The saturation field of the symmetric periodic Anderson model on the square lattice of columnar dimers

Spin-½ electrons move on an infinite two-dimensional lattice with sites A and B in each cell. Each site i also has a second orbital, labelled i′. Each cell's bonds, with the far end's cell offset in brackets, are of three types:
  α (dimers): A–B, with t = 1
  β (between dimers): B–A(1,0), with t = 0.8
  γ (between dimers): A–A(0,1), B–B(0,1), with t = 0.8
Each site has four bonds.

  H = −Σ_bonds t T_ij + Σ_sites [(U₂/2) q_i′² − v T_ii′],

with T_ij = Σ_σ (c†_iσ c_jσ + h.c.) and q_i = n_i − 1. Here U₂ = 6 and v = 0.5. There are n = 2 electrons per site, or 4 per cell. A field adds −ω times the total Sᶻ. What is the least ω = ω_c at which the state with all spins up is a ground state?

Bounds are rounded outwards (lower ones down, upper ones up), and Lanczos's values of Δ up. Percentages come from the printed bounds.

A lower bound on ω_c. The polarized state cannot hop, and is an eigenstate of H with energy 0 per site. If one flipped spin changes H by Δ, a dilute gas of them wins for ω < −Δ. Apply S⁻_A − S⁻_B, summed over the cells R with phase exp(ik·R) at k = (0, π). Lanczos's recursion from this state has the diagonal elements 0, 25/203, ≈0.18828, ≈0.45835, ≈0.30291 and squared couplings 12.18, ≈15.241, ≈12.389, ≈14.189. Numbers marked ≈ are rounded from exact fractions, which the later steps use. Two vectors give Δ = 25/406 − √(625/164836 + 12.18) ≤ −3.4289, and further ones −5.1235, −5.7919 and −6.1574.
A larger basis has every configuration, up to translation, that H reaches in a few steps from a flip within one site. With 88 of them, the lowest Δ is about −3.234 at k = (0, 0), −4.522 at (0, π/2), −5.201 at (0, π), −4.541 at (2π/3, 2π/3), −2.428 at (π, 0), −3.877 at (π, π/2) and −4.580 at (π, π). At k = (0, π) the proved bounds are:
steps | configurations | ω_c is at least
1 | 32 | 3.5230
2 | 88 | 5.2007
3 | 176 | 5.8932
4 | 296 | 6.2359
6 | 632 | 6.5449
7 | 848 | 6.6219
The flip can also fall apart. A hole at k = (0, π) changes H by at most −3.4388, and a distant down electron at k = (0, 0) by at most −3.4388, so ω_c ≥ 6.8776, which is better.

An upper bound. Spread the terms of one cell of H − ωSᶻ over equivalent places in a cluster operator h, or in several (I, II, …). The whole is then a positive sum of symmetric copies of these, so if all spins up is lowest in each, it is an exact ground state. The table has the least ω for which this was proved, with each type of term's total shared equally and with the shares optimized. In equal sharing, each of several clusters counts once for every symmetric copy that it has per cell. All sites are equivalent. Sites are named by position, so B10 is site B of cell (1,0).
row | sites | bonds | equal weights | optimized | excess over 6.8776 | seconds
(a) | A00 B00; B00 A10; A00 A01 | 1α; 1β; 1γ | 8.072 | 6.878 | 0.0058% | 0.2
(b) | A00 B00 A01; A00 B00 A10 | 1α 1γ; 1α 1β | 7.873 | 6.878 | 0.0058% | 0.7

Row (a), with sites numbered from 1 as listed, has bonds α 12 in I, β 12 in II and γ 12 in III. At ω = 6.88, take
  h on I = −0.249(T_11′ + T_22′)/2 − T_12 + 1.494(q_1′² + q_2′²)/2 − 4.04(Sᶻ_1 + Sᶻ_2)/2 − 3.437(Sᶻ_1′ + Sᶻ_2′)/2.
  h on II = −0.25(T_11′ + T_22′)/2 − 0.8 T_12 + 1.502(q_1′² + q_2′²)/2 − 3.24(Sᶻ_1 + Sᶻ_2)/2 − 3.441(Sᶻ_1′ + Sᶻ_2′)/2.
  h on III = −0.501(T_11′ + T_22′)/2 − 1.6 T_12 + 3.004(q_1′² + q_2′²)/2 − 6.48(Sᶻ_1 + Sᶻ_2)/2 − 6.882(Sᶻ_1′ + Sᶻ_2′)/2.
All spins up has −3.7385, −3.3405 and −6.681. With Sᶻ lower by ½, 1, 3/2, … the lowest levels exceed that by about 0.0004, 0.0007, 1.53, 1.72, 3.24, 3.44, 5.46, 7.48 on I; 0.0003, 0.0006, 1.47, 1.72, 3.20, 3.44, 5.06, 6.68 on II; 0.0005, 0.001, 2.94, 3.44, 6.41, 6.88, 10.12, 13.36 on III. So ω_c ≤ 6.88. The table's 6.878 has a separate certificate, not shown, with less rounded coefficients.

Once optimized, all rows tie, and equal weights reach only 7.873. Result: 6.8776 ≤ ω_c ≤ 6.878. So no larger complex can lie more than 0.0004 per flip below the best of the trial states. The upper bound comes from the separate certificate for row (a).